A two-dimensional donor with Rashba and Dresselhaus couplings, in an in-plane Zeeman field

In effective atomic units, H = ½p² + σ_xp_y − 2σ_yp_x − σ_x − 1/r, with Pauli matrices σ. The Rashba and Dresselhaus constants are 1.5 and −0.5, with x along [110]. Enclose E, the lowest level with even parity under x → −x combined with σ_x, in the 2D continuum.

Bounds, including intermediate ones, are rounded outwards (lower ones down, upper ones up). Gaps and percentages come from the printed numbers.

Without the attraction, H₀ has the lowest band ½p² − √((p_y − 1)² + (2p_x)²). At its minimum the spin makes an angle with the field whose cosine is 1/3, and the energy is E₀ = −2²/2 − 1²/6 = −13/6. Below, a label (m, spin) stands for its normalized projection on the mirror sector, so that m = 0 with ↑ has the spinor (|↑⟩ + |↓⟩)/√2.

Absorbing the coupling into a matrix gauge field costs at most (1 + 4)/2, so the diamagnetic inequality gives E ≥ −2 − 2.5 − 1 = −5.5. Giving 0.25p² to the attraction puts its lowest level in this sector, n = 1/2, at −2/0.5. Then the band of H₀ − 0.25p² starts at −2²/1 − 0.5·1²/6 = −49/12. Together, E ≥ −8.084. From above, the trial function e^(−λr) with n, m, spin = 1/2, 0, ↑ has ⟨H⟩ = 0.5λ² − 2λ − 1, and λ = 2 gives E ≤ −3.

To prove E ≥ ε, show that H − ε has no negative eigenvalue. For a share t of the kinetic energy, write H − ε = [t(p² + λ²)/2 − 1/r] + W. The bracket is diagonal in the Sturmians, which are Coulomb functions with the common exponent λ and ⟨1/r⟩ = 1. Its entries are tλn − 1, with n = radial nodes + |m| + ½, so only the first few are negative. If W ≥ 0, then W ≥ WP(PWP)⁻¹PW for any projector P (Aronszajn), and with P on a few Sturmians that leaves a finite matrix. For one function φ, with w = ⟨s, Wφ⟩ on each Sturmian s, the determinant changes sign, so that one negative eigenvalue is lifted, if ⟨φ, Wφ⟩ + Σw²/(tλn − 1) < 0. Sturmians left out of a table have w = 0.

Take t = 0.37, λ = 3.5 and ε = −5.67. Then the band of H₀ − 0.185p² starts at −2²/1.26 − 0.63·1²/6 ≥ −3.27961. That is at least ε + tλ²/2 = −3.40375, so W ≥ 0. For the single Sturmian φ with n, m, spin = 1/2, 0, ↑,
  Wφ = [1.1025/r − 0.455 + σ_xp_y − 2σ_yp_x − σ_x]φ.
The table has each operator's element between s and φ at λ = 1. By scaling, w is their sum with the weights −0.455/3.5 = −0.13, 1, −2 and −1/3.5 ≈ −0.28571, plus 1.1025 for s = φ.
s (n, m, spin) | overlap | σ_xp_y | σ_yp_x | σ_x | w | tλn − 1 | w²/(tλn − 1)
1/2, 0, ↑ | 1/2 | 0 | 0 | 1/2 | 0.89465 | −0.3525 | −2.2706
3/2, 0, ↑ | −1/2 | 0 | 0 | −1/2 | 0.20786 | 0.9425 | 0.045842
3/2, 1, ↑ | 0 | √2/4 | √2/4 | 0 | −0.35355 | 0.9425 | 0.13262
3/2, 1, ↓ | 0 | √2/4 | −√2/4 | 0 | 1.0607 | 0.9425 | 1.1937
The last column and ⟨φ, Wφ⟩ = 0.89465 add up to −0.0038 < 0. That lifts the bracket's only negative entry, so E ≥ −5.67.

A mixture φ = Σ c·s does better, at t = 0.36, λ = 3 and ε = −4.91. Then the band of H₀ − 0.18p² starts at −2²/1.28 − 0.64·1²/6 ≥ −3.23167. That covers ε + tλ²/2 = −3.29. With ⟨X⟩ for ⟨s, Xφ⟩ at λ = 3,
  w = ⟨s, Wφ⟩ = 1.92·n·c + 0.41⟨1⟩ + ⟨σ_xp_y⟩ − 2⟨σ_yp_x⟩ − ⟨σ_x⟩.
s (n, m, spin) | c | ⟨1⟩ | ⟨σ_xp_y⟩ | ⟨σ_yp_x⟩ | ⟨σ_x⟩ | w | tλn − 1 | w²/(tλn − 1)
1/2, 0, ↑ | 20 | 3.500 | −1.414 | 2.121 | 3.500 | 11.48 | −0.46 | −286.5
3/2, 0, ↑ | −1 | −3.8333 | 0 | 0 | −3.8333 | −0.6184 | 0.62 | 0.62
3/2, 1, ↑ | 1 | 0.5000 | 7.071 | 7.071 | −2.500 | −1.486 | 0.62 | 3.562
3/2, 1, ↓ | −5 | −2.500 | 7.071 | −7.071 | 0.5000 | 5.288 | 0.62 | 45.10
5/2, 0, ↑ | 0 | 0.33333 | 1.4142 | −2.1213 | 0.33333 | 5.460 | 1.7 | 17.54
5/2, 1, ↑ | 0 | −0.28868 | −0.61237 | −0.61237 | 1.4434 | −0.9494 | 1.7 | 0.53
5/2, 1, ↓ | 0 | 1.4434 | −0.61237 | 0.61237 | −0.28868 | −0.9566 | 1.7 | 0.54
5/2, 2, ↑ | 0 | 0 | −4.330 | −4.330 | 0 | 4.330 | 1.7 | 11.03
5/2, 2, ↓ | 0 | 0 | 0.8660 | −0.8660 | 0 | 2.598 | 1.7 | 3.970
Here Σ cw = 202.3 and the last column sums to −203.6. Their total is negative, so E ≥ −4.91.

Now P takes all Sturmians with n ≤ N. The upper bound is Rayleigh–Ritz's in the same shells, with its own λ, and both are checked in interval arithmetic.
N | functions | λ | t | lower | upper | gap/binding | seconds, given λ
1/2 | 1 | 3.5 | 0.37 | −5.67 | −3.0 | 1.0 | 0.009
3/2 | 4 | 3 | 0.36 | −4.89 | −4.54 | 0.14 | 0.009
5/2 | 9 | 3 | 0.35 | −4.776 | −4.703 | 0.028 | 0.009
9/2 | 25 | 3 | 0.348 | −4.74984 | −4.7481 | 6.7e-4 | 0.01
13/2 | 49 | 3 | 0.348 | −4.749293 | −4.749256 | 1.4e-5 | 0.02
19/2 | 100 | 3 | 0.34 | −4.749281160 | −4.749281062 | 3.8e-8 | 0.02
The binding energy obeys 2.582614395 ≤ E₀ − E ≤ 2.582614494, and relative gaps use its lower end. The earlier lower bounds fall short of the best upper one by 29% (diamagnetic inequality), 129% (shared kinetic energy), 36% (one-function projection) and 6.2% (mixture).

Perturbation theory from −2 adds −1 at first order, and −2.5 (|m| = 1) at second order. Its total, −5.500, is below the best lower bound by 29% of the binding energy.

Keeping only the lowest angular momenta, at N = 13/2 and the same λ, with t searched afresh:
max abs(m) | its weight in ψ at N = 19/2 (uncertified) | lower | upper
0 | 0.7427 | −5.54 | −2.9
1 | 0.2297 | −4.836 | −4.63
2 | 0.0230 | −4.764 | −4.724
3 | 0.0042 | −4.7505 | −4.7476
4 | 3.0e-4 | −4.74947 | −4.74886

The best Ritz function's moments (uncertified), with the first trial's in brackets, are ⟨1/r⟩ ≈ 4.59 (4.00), ⟨r⟩ ≈ 0.419 (0.500), ⟨σ_xp_y⟩ ≈ −0.596 (0), ⟨σ_yp_x⟩ ≈ 1.51 (0) and ⟨σ_x⟩ ≈ 0.644 (1.00).

Varying the Zeeman field:
Zeeman field | E₀ | binding at least | at most
0 | −2 | 2.2044 | 2.2045
0.5 | −49/24 | 2.4081 | 2.4082
1 | −13/6 | 2.5826 | 2.5827
2 | −8/3 | 2.7968 | 2.7969
4 | −4.5 | 2.6471 | 2.6473
So the binding energy isn't monotonic in it.

The sector's lowest level of H + gσ_x is concave in g, and its slope is the mean ⟨σ_x⟩. So the chords between lower bounds at ±g and E ≤ −4.749281062 enclose that mean.
g | lower at g | lower at −g | mean ≥ | ≤
0.3 | −4.563841167 | −4.949705957 | 0.618 | 0.669
0.03 | −4.730022759 | −4.768689135 | 0.6419 | 0.6470
0.003 | −4.747348549 | −4.751215267 | 0.64417 | 0.64474